6 repelling beads joined by 9 springs

Classical beads a to f move in three dimensions. Each of the springs ab, ad, bc, bd, cd, ce, cf, de, ef has the energy r²/2, and each of the 15 pairs of beads adds 1/r², r being their distance. Springs can cross. Enclose the lowest energy E₀.

Bounds are rounded outwards (lower ones down, upper ones up), the best c down, and energies in other dimensions up. Gaps come from the printed bounds.

For any w > 0, 1/r² ≥ m(w) − wr²/2 with m = √(2w), and equality at w = 2/r⁴. Giving each pair a weight w leaves Σ m(w) plus a quadratic form in the positions, with the matrix Ω = L − L(w), where L is the springs' graph Laplacian and L(w) that of the weights. So Ω ⪰ 0 proves E₀ ≥ Σ m(w).

Equal weights. The degrees are 2, 3, 4, 4, 3, 2, and det(λ − L) = λ(λ − 3)(λ − 5)(λ³ − 10λ² + 29λ − 22). Its lowest nonzero root, 1.1864, must cover the eigenvalue 6w of L(w), so w = 0.1977 (rounded down) and E₀ ≥ 9.43.

Paths. There are 9, 5, 1 pairs at graph distances D = 1, 2, 3. Try w = c/D⁴. By Cauchy–Schwarz a pair's r² is at most D times the sum of r² along a shortest path, so it loads each spring there by c/D³, shared equally among such paths. The loads, divided by c, are
bc de: 1 + 2/8 + (1/3)/27 = 1.2623
ad cf: 1 + (3/2)/8 + (2/3)/27 = 1.2122
cd: 1 + 1/8 + (1/3)/27 = 1.1373
ab ef: 1 + (1/2)/8 + (1/3)/27 = 1.0748
bd ce: 1 + (1/2)/8 = 1.0625
Loads up to 1 keep Ω ⪰ 0, so c ≈ 0.7922. The unrounded c gives m ≈ 1.2587, 0.3147, 0.1399 and E₀ ≥ 13.04. Testing Ω directly allows c = 0.8371, for 13.40.

Free weights. E is convex in the Gram matrix of the beads, so its minimum in 5 dimensions is easy to find, and its unrounded distances give the best w, here rounded down.
pairs | D | r | w | m
ab ef | 1 | 1.220 | 0.901 | 1.3424
ad cf | 1 | 1.263 | 0.785 | 1.2530
bc de | 1 | 1.292 | 0.717 | 1.1975
bd ce | 1 | 1.187 | 1 | 1.4142
cd | 1 | 1.221 | 0.9 | 1.3416
ac df | 2 | 2.199 | 0.0855 | 0.4135
ae bf | 2 | 2.555 | 0.0469 | 0.3063
be | 2 | 2.160 | 0.0919 | 0.4287
af | 3 | 3.373 | 0.0154 | 0.1755
Ω has the diagonal 0.166, 0.243, 0.513, 0.513, 0.243, 0.166, and exact elimination finds only the positive pivots 0.166, 0.184, 0.176, 0.02, 0.004. So E₀ ≥ 13.799. Weights of 14 digits (<0.01 s) give 13.815575, and with the best of 150 descents in 3D,
13.815575 ≤ E₀ ≤ 13.815576.

Relative to the upper bound, the gap is 32% with equal weights, 5.6% with paths, 3.0% with the best c and under 0.0001% with free weights. The relaxed optimum spans 2 dimensions (numerically), with Σx² = 7.37, 1.39 along its principal axes. In a ground state the form ½ Σ Ω_ij x_i·x_j of the 14-digit weights can't exceed their gap, 1×10⁻⁶. Past its lowest 3, the eigenvalues of that Ω exceed 0.25, so the squared distances from a plane sum to at most 8×10⁻⁶. In 1D the best found is 16.443.